Building Bazley's bound for ¹Σg⁺, ³Σu⁺ and ¹Σu⁺ in BH₂⁵⁺ (line, R = 0.6 bohr)

Two electrons move in the continuum around fixed nuclei: H(1), B and H(2) lie on a line in that order, with spacing R, where R = 0.6. In atomic units Ĥ = h₁ + h₂ + 1/r₁₂, with h = −∇²/2 − 1/r_H(1) − 5/r_B − 1/r_H(2). Energies omit the nuclear repulsion, 2·5/0.6 + 1/1.2 = 17.5. The point group is D∞h, of whose rotations about the z axis only multiples of 45° are used to sort the states. In each of the sectors ¹Σg⁺ (totally symmetric), ³Σu⁺ (transforming like z) and ¹Σu⁺, the levels are E₀ ≤ E₁ ≤ …, with each multiplet counted once. Which configurations carry the lower bound on E₀?

Bounds are rounded outwards (lower ones down, upper ones up). Gaps and percentages come from the printed numbers.

The states of h below −1.27 are counted by the eigenvalues above 1 of its Birman–Schwinger kernel. Expanding that in 1950 Sturmians, with a bound on the rest, shows that eigenvalue number 31 is at most 0.897, so there are only 30: 6×σg + 4×σu + 4×πu + 2×πg + 2×δg + δu + φu. Gaussian orbitals |i⟩ approximate those, and 2×πu + 3×σg + 2×σu + πg + δg more, marked °, allow for correlation. Bounds on their residuals prove h ≥ Σ eᵢ|i⟩⟨i| − 1.27(1 − P), where P projects on all 43. These are the main ones used below, with their radius about the centre of charge, their mean inverse distance from each kind of centre (which shows where they sit) and their e:

orbital | √⟨r²⟩ | ⟨1/r_H(1)⟩ | ⟨1/r_B⟩ | e
1σg | 0.342 | 1.67 | 5.02 | −15.821
1σu | 0.827 | 1.74 | 1.58 | −6.233
1πu | 0.910 | 1.13 | 1.47 | −5.268
2σg | 1.08 | 1.17 | 1.58 | −5.206
3σg | 1.5 | 0.96 | 0.84 | −2.933
2σu | 2.0 | 0.73 | 0.72 | −2.688
4σg | 2.3 | 0.58 | 0.72 | −2.431
3σu | 2.6 | 0.47 | 0.45 | −1.562
4σu | 3.6 | 0.41 | 0.41 | −1.509
6σg | 3.9 | 0.35 | 0.41 | −1.405
7σg° | 2.1 | 1.45 | 1.15 | −0.287
5σu° | 1.7 | 1.64 | 1.38 | −0.102
8σg° | 1.5 | 1.46 | 1.59 | 0.008
3πg° | 1.4 | 1.34 | 1.56 | 0.086
6σu° | 0.70 | 2.18 | 2.78 | 3.607
9σg° | 0.55 | 1.67 | 8.13 | 11.576

Without repulsion a configuration has its bare energy, the sum of its e. A state with an electron outside P is only known to lie above −15.821 − 1.27 = −17.091, a ceiling on every bound from these orbitals. Bazley's projection restores part of the repulsion: by Cauchy–Schwarz, 1/r₁₂ is at least the operator that is (Q r₁₂ Q)⁻¹ on a set Q of configurations and 0 elsewhere, so that replacement lowers every level. A bound is set either by an eigenvalue of the matrix inside Q or by something left outside. Q starts from the lowest configuration. Each later step adds the lowest one outside if that holds the bound down, and otherwise the one that gains most at that step. The first few give a certificate: with their bare energies D on a diagonal and a rounded matrix M ≥ Q r₁₂ Q, completing squares in D + M⁻¹ − x leaves as many negative ones as there are eigenvalues below x. That is done with the exact M⁻¹ and shown rounded, without terms under 0.0005, and rounding M and x can leave it a little below the table's row for the same configurations. The conclusions use each table's last row, and not these short certificates.

¹Σg⁺ has 9·10/2 (σg⊗σg) + 6·7/2 (σu⊗σu) + 6·7/2 (πu⊗πu) + 3·4/2 (πg⊗πg) + 3·4/2 (δg⊗δg) + 1·2/2 (δu⊗δu) + 1·2/2 (φu⊗φu) = 101 configurations. From above, 128 correlated Gaussians give −28.6447, which leaves 2.9973 to recover from bare (1σg)².

added to Q | its bare energy | bound set by | E₀ ≥ | recovered
(1σg)² | −15.821 − 15.821 = −31.642 | Q's matrix | −29.334 | 77.0%
1σg 2σg | −15.821 − 5.206 = −21.027 | Q's matrix | −29.241 | 80.1%
1σg 9σg° | −15.821 + 11.576 = −4.245 | Q's matrix | −29.187 | 81.9%
1σg 4σg | −15.821 − 2.431 = −18.252 | Q's matrix | −29.158 | 82.9%
1σg 7σg° | −15.821 − 0.287 = −16.108 | Q's matrix | −29.118 | 84.2%
1σg 6σg | −15.821 − 1.405 = −17.226 | Q's matrix | −29.081 | 85.4%
1σg 8σg° | −15.821 + 0.008 = −15.813 | Q's matrix | −29.047 | 86.6%
all 101 |  | Q's matrix | −28.843 | 93.4%

For the first three, with x = −29.193:

rows of M | rows of M⁻¹, to four decimals | diagonal of D + M⁻¹ − x
0.434  −0.139  −0.060 | 2.4691  0.3600  0.3589 | 0.0201
−0.139  1.037  −0.084 | 0.3600  1.0302  0.2176 | 9.1962
−0.060  −0.084  0.497 | 0.3589  0.2176  2.0922 | 27.0402

The quadratic form is about 27.040(v₃ + 0.013v₁ + 0.008v₂)² + 9.194(v₂ + 0.039v₁)² + 0.0014v₁². Outside Q nothing is below 1σg 3σg at −18.754, so E₀ ≥ −29.193, against the table's −29.187.

³Σu⁺ has 9·6 (σg⊗σu) + 6·3 (πu⊗πg) + 3·1 (δg⊗δu) = 75 configurations. From above, 128 correlated Gaussians give −20.7340, which leaves 1.3200 to recover from bare 1σg 1σu.

added to Q | its bare energy | bound set by | E₀ ≥ | recovered
1σg 1σu | −15.821 − 6.233 = −22.054 | Q's matrix | −20.901 | 87.3%
1σg 2σu | −15.821 − 2.688 = −18.509 | Q's matrix | −20.874 | 89.4%
1σu 2σg | −6.233 − 5.206 = −11.439 | Q's matrix | −20.856 | 90.8%
1σg 5σu° | −15.821 − 0.102 = −15.923 | Q's matrix | −20.840 | 92.0%
1σg 4σu | −15.821 − 1.509 = −17.330 | Q's matrix | −20.822 | 93.3%
1σg 6σu° | −15.821 + 3.607 = −12.214 | Q's matrix | −20.812 | 94.1%
2σg 6σu° | −5.206 + 3.607 = −1.599 | Q's matrix | −20.809 | 94.3%
all 75 |  | Q's matrix | −20.751 | 98.7%

For the first three, with x = −20.859:

rows of M | rows of M⁻¹, to four decimals | diagonal of D + M⁻¹ − x
0.869  −0.216  −0.142 | 1.2035  0.1365  0.1151 | 0.0085
−0.216  1.879  0.030 | 0.1365  0.5479  0.0020 | 2.8979
−0.142  0.030  1.449 | 0.1151  0.0020  0.7014 | 10.1214

The quadratic form is about 10.121(v₃ + 0.011v₁)² + 2.898(v₂ + 0.047v₁)² + 0.0008v₁². Outside Q nothing is below 1σg 3σu at −17.383, so E₀ ≥ −20.859, against the table's −20.856.

¹Σu⁺ has 9·6 (σg⊗σu) + 6·3 (πu⊗πg) + 3·1 (δg⊗δu) = 75 configurations. From above, 128 correlated Gaussians give −20.4970, which leaves 1.5570 to recover from bare 1σg 1σu.

added to Q | its bare energy | bound set by | E₀ ≥ | recovered
1σg 1σu | −15.821 − 6.233 = −22.054 | Q's matrix | −20.773 | 82.3%
1σg 2σu | −15.821 − 2.688 = −18.509 | Q's matrix | −20.728 | 85.2%
1σg 5σu° | −15.821 − 0.102 = −15.923 | Q's matrix | −20.691 | 87.5%
1σg 4σu | −15.821 − 1.509 = −17.330 | Q's matrix | −20.654 | 89.9%
1σg 6σu° | −15.821 + 3.607 = −12.214 | Q's matrix | −20.611 | 92.7%
1πu 3πg° | −5.268 + 0.086 = −5.182 | Q's matrix | −20.606 | 93.0%
1σu 8σg° | −6.233 + 0.008 = −6.225 | Q's matrix | −20.601 | 93.3%
all 75 |  | Q's matrix | −20.555 | 96.3%

For the first three, with x = −20.695:

rows of M | rows of M⁻¹, to four decimals | diagonal of D + M⁻¹ − x
0.782  −0.247  −0.145 | 1.3828  0.2141  0.1963 | 0.0238
−0.247  1.867  −0.296 | 0.2141  0.5881  0.1526 | 2.7741
−0.145  −0.296  1.344 | 0.1963  0.1526  0.7988 | 5.5708

The quadratic form is about 5.571(v₃ + 0.035v₁ + 0.027v₂)² + 2.770(v₂ + 0.075v₁)² + 0.0011v₁². Outside Q nothing is below 1σg 3σu at −17.383, so E₀ ≥ −20.695, against the table's −20.691.

Taking out of the full Q every configuration with an orbital of one symmetry lowers the bounds by:

orbitals | ¹Σg⁺ | ³Σu⁺ | ¹Σu⁺
σg | 2.799 (to bare (1σg)²) | 1.303 (to bare 1σg 1σu) | 1.499 (to bare 1σg 1σu)
σu | 0.046 | 1.303 (to bare 1σg 1σu) | 1.499 (to bare 1σg 1σu)
πu | 0.093 | 0.015 | 0.028
πg | 0.002 | 0.015 | 0.028
δg | 0.002 | under 0.001 | under 0.001
δu | under 0.001 | under 0.001 | under 0.001
φu | under 0.001 | unused | unused

The full bounds took 29 s. In the vector that attains each (uncertified), the slack comes from the projected repulsion and from replacing h by e. Those two parts reach from the unrounded bound up to that vector's own true energy, and so need not add up to the gap to the Gaussians' upper bound. That gap is also given relative to the ionization energy (the ion's ground energy, from a separate trial function, less this level's upper bound: −15.820 + 28.644 = 12.824 for ¹Σg⁺, −15.820 + 20.734 = 4.914 for ³Σu⁺, −15.820 + 20.497 = 4.677 for ¹Σu⁺).

sector | leading weights | true − projected repulsion | ⟨h₁ + h₂⟩ − bare | gap
¹Σg⁺ | (1σg)² 0.993, 1σg 2σg 0.0042, 1σg 4σg 0.00050 | 2.9112 − 2.7071 = 0.2041 | 0.0074 | 0.1983 (1.5%)
³Σu⁺ | 1σg 1σu 0.991, 1σg 2σu 0.0058, 1σg 5σu° 0.0012 | 1.2752 − 1.2619 = 0.0133 | 0.0074 | 0.0170 (0.35%)
¹Σu⁺ | 1σg 1σu 0.981, 1σg 2σu 0.012, 1σg 5σu° 0.0031 | 1.4633 − 1.4127 = 0.0506 | 0.0168 | 0.0580 (1.2%)